Ising model on the 1/5-depleted square lattice, with J₁, J₁′, W and h

The infinite 1/5-depleted square lattice consists of the integer points (x, y) with x + 2y not divisible by 5, with metric R² = x² + y². Each site has a spin σ = ±1, and H = Σ J σᵢσⱼ + Σ W σᵢσⱼσₖ − Σ h σᵢ, counting each pair once, with couplings labelled by symmetry class. W acts on every image of the right triangle (1,0), (0,1), (1,1) (1 per site).

class | R² | example | pairs per site
1 | 1 | (1,0) to (2,0) | 1
1′ | 1 | (0,1) to (1,1) | 1/2

Bound the ground-state energy per site, E₀, for (J₁, J₁′, W, h) = (4, −1, 1, 8), (−3, 2, 1, 1) and (3, 1, −1, 2).

With spatial averages M = ⟨σ⟩, C = ⟨σᵢσⱼ⟩ and T = ⟨σᵢσⱼσₖ⟩, the energy per site is E = J₁C₁ + (1/2)J₁′C₁′ + WT − hM. An inequality that holds in every state of a small cluster can be averaged over all the cluster's symmetry images. That makes it a linear constraint on these moments in any configuration, periodic or not. Below, a, b, c, … are the values on a cluster's sites, in order, and brackets give the classes of their pairs. Each step adds a constraint that the last optimum violates, and minimizes E again. The steps were picked from a wider search, with the final certificate known.

For (4, −1, 1, 8), E = −8M + 4C₁ − (1/2)C₁′ + T. Term by term, E ≥ −27/2 at the moments (M, C₁, C₁′, T) = (1, −1, 1, −1).
On the pair a (1,0), b (2,0) [in class 1], L₁ = ⟨(1−a)(1−b)⟩ = 1 − 2M + C₁ ≥ 0. It was −2 at the last optimum; now linear programming gives E ≥ −11/2 at (1, 1, 1, −1).
On the right triangle a (1,0), b (0,1), c (1,1) [bc in class 1′; abc in T], ⟨(1−a)(1−b)(1+c) + (1−a)(1+b)(1−c)⟩ = 2 − 2M − 2C₁′ + 2T, so L₂ = 1 − M − C₁′ + T ≥ 0. It was −2; now E ≥ −5 at (0, −1, 0, −1).
On (1,0), (0,1), (1,1) [ac in class 1; abc in T], ⟨(1−a)(1+b)(1−c) + (1+a)(1+b)(1+c)⟩ = 2 + 2M + 2C₁ + 2T, so L₃ = 1 + M + C₁ + T ≥ 0. It was −1; now E ≥ −29/6 at (1/3, −1/3, −1/3, −1).
The certificate is E + 29/6 = (23/6)L₁ + (1/2)L₂ + (1/6)L₃ + (1/3)(1 + T), in which no term is negative. From above, a search of periodic cells suggests σ = −1 only where 2x − y ≡ 1, 4, 8, 12 mod 15 (12-site cell). Per cell 8 of 12 and 4 of 6 pairs are antiparallel, which matches the optimum, so E₀ = −29/6.
Relative to the ordering energy (a uniformly random configuration’s energy minus this one’s), 29/6, the gap went 179%, 14%, 3.4%, 0, and dropping one constraint reopens it to 159% (L₁), 14% (L₂) or 3.4% (L₃). For general couplings the multipliers are (2J₁ + J₁′ + 2h)/6 on L₁, −J₁′/2 on L₂, (4J₁ − J₁′ − 2h)/6 on L₃ and (2J₁′ + 3W + h − 2J₁)/3 on (1 + T). Varying h alone, the proof holds for 7 ≤ h ≤ 17/2. Below 7 the structure is beaten by σ = −1 only where 2x − y ≡ 2, 3 mod 5 (4-site cell), with moments (0, −1, 1, 0).

For (−3, 2, 1, 1), E = −M − 3C₁ + C₁′ + T. With L₁ to L₃, E ≥ −6 at (1, 1, −1, −1).
On (0,1), (1,1) [in class 1′], L₄ = ⟨(1−a)(1−b)⟩ = 1 − 2M + C₁′ ≥ 0. It was −2; now E ≥ −5 at (0, 1, −1, −1).
On the sites of L₃, ⟨(1−a)(1−b)(1+c) + (1+a)(1−b)(1−c)⟩ = 2 − 2M − 2C₁ + 2T, so L₅ = 1 − M − C₁ + T ≥ 0. It was −1; now E ≥ −4 at (0, 1, −1, 0).
The certificate is E + 4 = L₅ + 2(1 − C₁) + (1 + C₁′). Take σ = −1 only where 3x + y ≡ 1, 2, 8, 9 mod 10 (8-site cell). Per cell 0 of 8 and 4 of 4 pairs are antiparallel, which matches the optimum, so E₀ = −4.
Relative to the ordering energy, 4, the gap went 50%, 25%, 0, and dropping one constraint reopens it to 25% (L₅). The simpler choice of σ = +1 everywhere has moments (1, 1, 1, 1), so the certificate's nonzero term is 1 + C₁′ = 2, and it lies 2 above the lower bound.

For (3, 1, −1, 2), E = −2M + 3C₁ + (1/2)C₁′ − T. With L₁ to L₅, E ≥ −9/2 at (0, −1, −1, 1).
On the sites of L₃, ⟨(1−a)(1−b)(1−c) + (1+a)(1−b)(1+c)⟩ = 2 − 2M + 2C₁ − 2T, so L₆ = 1 − M + C₁ − T ≥ 0. It was −1; now E ≥ −7/2 at (0, −1, −1, 0).
The certificate is E + 7/2 = (1/2)L₁ + L₆ + (3/2)(1 + C₁) + (1/2)(1 + C₁′). Take σ = −1 only where x + y ≡ 0 mod 2 (8-site cell). Per cell 8 of 8 and 4 of 4 pairs are antiparallel, which matches the optimum, so E₀ = −7/2.
Relative to the ordering energy, 7/2, the gap went 29%, 0, and dropping one constraint reopens it to 29% (L₆). Dropping just L₁ costs nothing. As M = −(1/2)L₁ + (1/2)(1 + C₁), any configuration within ε of E₀ has −ε ≤ M ≤ (1/3)ε.

The searches whose results were kept took 0.4 s.